Coupled CH₃ tops in thioacetone

In thioacetone (SMILES CC(C)=S), top 1 is a CH₃ on C and top 2 a CH₃ on C. Let φᵢ be top i's angle from the potential's minimum, right-handed about the bond that points out to it. With pᵢ = −i∂/∂φᵢ, yᵢ = 1 − cos 3φᵢ and sᵢ = sin 3φᵢ, the model on the torus is, in cm⁻¹,

H = 5.45p₁² + 5.45p₂² − 0.1p₁p₂ + 218y₁ + 218y₂ + 87y₁y₂ − 87s₁s₂.

The potential was fitted to MP2/def2-TZVP energies of relaxed structures (rms error 8 cm⁻¹), and the kinetic terms come from the moments of inertia; the rounded numbers define H. Each pᵢ is conserved modulo 3. Let E(σ₁,σ₂) be the lowest level with pᵢ ≡ σᵢ, and bound E(0,0), E(1,0), E(1,1) and E(1,−1) well enough to order them. All claims are about this model, not about experiment.

Bounds, including derived ones and the separated tops' levels, are rounded outwards (lower ones down, upper ones up), unless marked ≈. The percentage comes from the printed numbers.

First separate the tops, using −0.1p₁p₂ ≥ −0.05(p₁² + p₂²), 87y₁y₂ ≥ 0 and −87s₁s₂ ≥ −43.5(s₁² + s₂²). Then H ≥ h₁ + h₂, with h₁ = 5.4p₁² + 218y₁ − 43.5s₁² and h₂ the same for top 2. Plane waves with a bounded tail give their two lowest levels from below: h₁ has 57.848 and 174.239 for σ = 0, and 57.858 and 173.979 for σ = ±1. The sum of the two tops' lowest levels bounds a sector's lowest level. The smaller sum with one top excited, β, bounds its next level.

sector | separable bound | β
(0,0) | 115.696 | 232.087
(1,0) | 115.706 | 231.827
(1,1) | 115.716 | 231.837
(1,−1) | 115.716 | 231.837

Against the upper bound E(0,0) ≤ 140.577121 found below, this is 24.9 too low (18% of E(0,0), in 300 ms), whereas the product state closest to the last Ritz vector below gives E(0,0) ≤ 142.3, 1.7 higher. Switching on one coupling at a time (uncertified), −0.1p₁p₂ moves the level by −0.0014 and leaves a slack of 0.61; 87y₁y₂ moves the level by 2.4 and leaves a slack of 2.4; −87s₁s₂ moves the level by −1.9 and leaves a slack of 22.

In waves with pᵢ = σᵢ + 3kᵢ, the diagonal is the kinetic energy plus 523, and the elements for a step in (p₁, p₂) are −152.5 for ±(3, 0), −152.5 for ±(0, 3) and 43.5 for ±(3, 3). Keep |kᵢ| ≤ M. The Ritz vector's mean and variance, evaluated exactly, go into Temple's inequality with β. In the table it first beats the separable bound at M = 2, where it is 143.01 − 1408.8/(232.087 − 143.01) ≈ 127.2 for E(0,0). Differences between sectors are taken before the levels' bounds are rounded.

M | E(0,0) | E(1,0) − E(0,0) | E(1,1) − E(1,−1) | time
1 | [−77, 180] | [−277, 260] | [−303, 305] | 9 ms
2 | [127, 144] | [−18, 17] | [−21, 21] | 20 ms
3 | [139.99, 140.64] | [−0.9, 0.7] | [−1.2, 1.2] | 30 ms
4 | [140.567, 140.578] | [−0.011, 0.017] | [−0.024, 0.024] | 40 ms
5 | [140.577045, 140.577125] | [0.00560, 0.00584] | [−0.00023, 0.00023] | 70 ms
6 | [140.577120, 140.577121] | [0.0057496, 0.0057507] | [−1.4×10⁻⁶, 0.9×10⁻⁶] | 100 ms
7 | [140.577120, 140.577121] | [0.0057503, 0.0057504] | [−2.898×10⁻⁷, −2.835×10⁻⁷] | 100 ms
8 | [140.577120, 140.577121] | [0.0057503, 0.0057504] | [−2.8666×10⁻⁷, −2.8664×10⁻⁷] | 200 ms

The sign of E(1,0) − E(0,0) is fixed at M = 5 and the sign of E(1,1) − E(1,−1) is fixed at M = 7. The last row's bounds also put E(1,1) − E(1,0) in [0.0057509, 0.0057510], so the order in thioacetone is E(0,0) < E(1,0) < E(1,1) < E(1,−1). The splitting E(1,0) − E(0,0) is 172.38 to 172.40 MHz. For independent tops the splittings would add; here the mean of E(1,±1) departs from that by an amount in [7.37×10⁻⁷, 7.38×10⁻⁷]. Alone, and uncertified, −0.1p₁p₂ would make E(1,1) − E(1,−1) equal to −1.3×10⁻⁷, and −87s₁s₂ to 4.6×10⁻⁸.

Gaps and ratios use the printed bounds unless stated. Intermediate decimals and uncertified values are each rounded from full precision. The conclusions use the row M = 8.